Two bosons in a triple well, in one dimension

Two bosons (ħ = m = 1) move in the continuum on the whole line, in the potential v(x) = −4 exp(−(x + 2)²/0.5625) − 4 exp(−x²/0.5625) − 4.5 exp(−(x − 2)²/0.5625). They have the Gaussian repulsion w(r) = exp(−r²). E is the lowest level, and E′ the second level.

Bounds, including those on v, orbital energies and Onsager's cost, are rounded outwards (lower ones down, upper ones up). Gaps come from the printed numbers.

Cutting the line at ±6 with Neumann conditions can only lower E, and v ≥ −0.001 outside. With one or two particles out there, their repulsion dropped and the rest bounded as below, the energy is at least −2.949 − 0.001 = −2.950 or −2 × 0.001 = −0.002. So a lower bound for |x| < 6 holds on the whole line, up to −2.950.

Inside the cuts, orbitals 1 to 4 have energies of at least −2.949, −2.644, −2.310, −0.656. Dropping w gives E ≥ −2 × 2.949 = −5.898.

Onsager: w is positive definite, so the two particles with countercharges 0.4, 0.6 and 0.8 at −2, 0 and 2 have energy ≥ 0, self-terms included. In place of their repulsion, v gains 0.4w(|x + 2|) + 0.6w(|x|) + 0.8w(|x − 2|), at a cost of ½(2 + 0.4² + 0.6² + 0.8²)w(0) + 0.72w(2) + 0.32w(4) ≤ 1.594. The new levels inside the cuts give E ≥ −2 × 2.308 − 1.594 = −6.210, worse than dropping w.

A preliminary trial state gives E ≤ −5.61. Bazley's inequality w ≥ P[P(w + c)⁻¹P]⁻¹P − c holds for any projection P and shift c > 0. If P keeps the orbital products with energy under the cutoff −5.61 + c, all others stay at or above −5.61, and a finite matrix gives the bound. For the orbitals (1,1) alone, ⟨w⟩ ≈ 0.549 would become 1/1.560 − 0.3 ≈ 0.341 at c = 0.3. The cutoff −5.31 keeps (1,1) and (1,2), where 1/(w + 0.3) ≈ [[1.560, −0.601], [−0.601, 2.422]]. From unrounded entries and orbital energies, H becomes [[−5.488, 0.176], [0.176, −5.436]], which gives −5.640. The final trial state's main configurations in the first eight orbitals have these uncertified weights.
orbitals | energy | in that matrix's lowest state | in the final trial state
(1,1) | −2 × 2.949 = −5.898 | 0.5740 | 0.4809
(1,2) | −2.949 − 2.644 = −5.593 | 0.4260 | 0.4532
(2,2) | −2 × 2.644 = −5.288 | left out | 0.0462
(2,3) | −2.644 − 2.310 = −4.954 | left out | 0.0080
(1,3) | −2.949 − 2.310 = −5.259 | left out | 0.0069
(3,3) | −2 × 2.310 = −4.620 | left out | 0.0036
(1,4) | −2.949 − 0.656 = −3.605 | left out | 0.0008
all others | – | under 0.0005 | 0.0004

Rayleigh–Ritz with walls at ±6 gives upper bounds, and gaps are relative to w's effect, 0.285.
c | cutoff | Neumann states | lower | upper | gap | time
0.3 | −5.31 | 2 | −5.640 | −5.548 | 32% | 20 ms
2 | −3.61 | 6 | −5.6141 | −5.6092 | 1.7% | 20 ms
5 | −0.61 | 30 | −5.61290 | −5.61263 | 0.095% | 30 ms
10 | 4.39 | 93 | −5.612841 | −5.612823 | 0.0063% | 30 ms
So −5.612841 ≤ E ≤ −5.612823. The trial state has ⟨w⟩ ≈ 0.0980 and largest natural occupations 1.634, 0.357, 0.009, under 0.001, with 0.44, 0.59 and 0.97 particles nearest to x = −2, 0 and 2.

The same method encloses the other states.
state | bound without w (inside the cuts) | main orbitals and weight | lower | upper | minus E
second level | −5.593 | (1,3), 41% | −5.3240421 | −5.3240395 | [0.2887809, 0.2888015]
third level | −5.288 | (2,2), 82% | −5.0185060 | −5.0185035 | [0.5943170, 0.5943375]

Other repulsions give:
w | E | E′ − E
0.1 exp(−r²) | [−5.84466, −5.84465] | [0.27994, 0.27996]
0.25 exp(−r²) | [−5.77615, −5.77614] | [0.25329, 0.25331]
0.5 exp(−r²) | [−5.69331, −5.69330] | [0.24427, 0.24429]
1.5 exp(−r²) | [−5.57747, −5.57746] | [0.32733, 0.32735]